Handy–Bessis bounds for the potential 4/r⁶ − 5/r (three dimensions, ℓ = 1)

A particle in three dimensions has H = ½p² + V(r), with V = 4/r⁶ − 5/r and ħ = m = 1. Its angular momentum is ℓ = 1. The continuous spectrum starts at 0. Bound the lowest level of this sector, E₀.

Bounds, including derived ones, are rounded outwards (lower ones down, upper ones up). Widths and widening factors come from the printed numbers.

The reduced radial function u obeys −0.5u″ + Uu = Eu, with U = 4r⁻⁶ + r⁻² − 5r⁻¹, and vanishes at the origin faster than any power. The lowest state has no node, so μₜ = ∫rᵗu dr are the moments of a positive measure. For a test function h, (H − E)h = R with
  R = −0.5h″ + (−5r⁻¹ + r⁻² + 4r⁻⁶ − E)h.
At E = E₀, ∫Ru dr = 0. Taking h = rᵗ for any integer t gives
  −Eμₜ − 5μₜ₋₁ − 0.5(t + 1)(t − 2)μₜ₋₂ + 4μₜ₋₆ = 0
With μ₀ = 1, in terms of E, μ₁, μ₋₁, μ₋₂, μ₋₃ and μ₋₄,
  μ₋₆ = 0.25E + 1.25μ₋₁ − 0.25μ₋₂
  μ₋₇ = 0.25Eμ₋₁ + 1.25μ₋₂
  μ₋₅ = 1.25 + 0.25Eμ₁ − 0.25μ₋₁
  μ₋₈ = 0.25Eμ₋₂ + 1.25μ₋₃ + 0.5μ₋₄

Their Hankel matrix must be positive, also when weighted by r. Where that fails, some h has R > 0, which the integral above forbids at E₀. At E = −1.74,
  h = r⁵ − 20r⁴ + 164r³ − 670r² + 1340r − 1071 + 300r⁻¹
  h″ = 20r³ − 240r² + 984r − 1340 + 600r⁻³
  R = 1.74r⁵ − 39.8r⁴ + 376.36r³ − 1885.8r² + 5353.6r − 8563.54 + 7221r⁻¹ − 2651r⁻² + 656r⁻³ − 2680r⁻⁴ + 5360r⁻⁵ − 4284r⁻⁶ + 1200r⁻⁷
R is positive for r > 0, with minimum 0.89 at r ≈ 1.78. As h > 0 too, the local energy E + R/h exceeds E, and E₀ > −1.74 (Barta).
At E = −1.52,
  h = r⁶ − 30r⁵ + 380r⁴ − 2580r³ + 9920r² − 20940r + 22000 − 11110r⁻¹ + 2200r⁻²
  h″ = 30r⁴ − 600r³ + 4560r² − 15480r + 19840 − 22220r⁻³ + 13200r⁻⁴
  R = 1.52r⁶ − 50.6r⁵ + 713.6r⁴ − 5551.6r³ + 26078.4r² − 76268.8r + 138144 − 147947.2r⁻¹ + 82414r⁻² − 21320r⁻³ + 35280r⁻⁴ − 83760r⁻⁵ + 88000r⁻⁶ − 44440r⁻⁷ + 8800r⁻⁸
R is positive for r > 0, with minimum 4.0 at r ≈ 2.63. Here h changes sign at r ≈ 0.745 and 4.75. Kept only where h < 0, so that hR < 0, the test function is a trial state of energy below E, so E₀ < −1.52.
The table has the best bounds found as more moments are used, each with an exactly checked h. Diagonalization guides the search for E. The interval's width is relative to the first excitation energy in this sector, E₁ − E₀ ≈ 0.736.

moments | matrix size | E₀ | width | seconds
r⁻⁴ to r² | 4 | ≥ −3.06 | — | 0.02
r⁻⁵ to r³ | 5 | ≥ −2.22 | — | 0.02
r⁻⁶ to r⁴ | 6 | ≥ −2.20 | — | 0.02
r⁻⁷ to r⁵ | 7 | [−1.70, −0.83] | 1.2 | 0.05
r⁻⁸ to r⁶ | 8 | [−1.70, −1.539] | 0.22 | 0.04
r⁻⁹ to r⁷ | 9 | [−1.590, −1.539] | 0.069 | 0.06
r⁻¹¹ to r⁹ | 11 | [−1.5818, −1.5789] | 0.0039 | 0.1
r⁻¹³ to r¹¹ | 13 | [−1.58114, −1.58050] | 8.7×10⁻⁴ | 0.1
r⁻¹⁵ to r¹³ | 15 | [−1.580939, −1.58084] | 1.3×10⁻⁴ | 0.2
r⁻¹⁷ to r¹⁵ | 17 | [−1.5809148, −1.5809054] | 1.3×10⁻⁵ | 0.4
r⁻²¹ to r¹⁹ | 21 | [−1.58091050, −1.58091031] | 2.6×10⁻⁷ | 0.7

With moments from r⁻⁹ to r⁷: leaving out the matrix weighted by r widens the interval to [−1.75, −1.539], by a factor of 4.1.

Let E* be the lowest level for ℓ = 2. With test functions h,
  R = −0.5h″ + (−5r⁻¹ + 3r⁻² + 4r⁻⁶ − E)h
  −Eμₜ − 5μₜ₋₁ − 0.5(t + 2)(t − 3)μₜ₋₂ + 4μₜ₋₆ = 0
  μ₋₆ = 0.25E + 1.25μ₋₁ − 0.75μ₋₂
  μ₋₇ = 0.25Eμ₋₁ + 1.25μ₋₂ − 0.5μ₋₃
  μ₋₅ = 1.25 + 0.25Eμ₁ − 0.75μ₋₁
At E = −1.26,
  h = r⁵ − 30r⁴ + 360r³ − 2050r² + 5400r − 5150 + 1700r⁻¹
  h″ = 20r³ − 360r² + 2160r − 4100 + 3400r⁻³
  R = 1.26r⁵ − 42.8r⁴ + 596.6r³ − 4293r² + 17054r − 37589 + 44096r⁻¹ − 24070r⁻² + 4840r⁻³ − 8200r⁻⁴ + 21600r⁻⁵ − 20600r⁻⁶ + 6800r⁻⁷
R is positive for r > 0, with minimum 3.8 at r ≈ 2.07. Also h > 0, so E* > −1.26.
At E = −0.5,
  h = r⁵ − 40r⁴ + 540r³ − 2500r² + 1000r + 1000 + 1000r⁻¹
  h″ = 20r³ − 480r² + 3240r − 5000 + 2000r⁻³
  R = 0.5r⁵ − 25r⁴ + 463r³ − 3830r² + 13000r − 9500 − 1496r⁻¹ − 2160r⁻² + 4160r⁻³ − 10000r⁻⁴ + 4000r⁻⁵ + 4000r⁻⁶ + 4000r⁻⁷
R is positive for r > 0, with minimum 95 at r ≈ 8.73. Here h changes sign at r ≈ 1.28 and 9.64, so E* < −0.5.
Moments from r⁻²¹ to r¹⁹ put E* in [−1.15597136, −1.155971232], and E* − E₀ in [0.424938950, 0.424939268].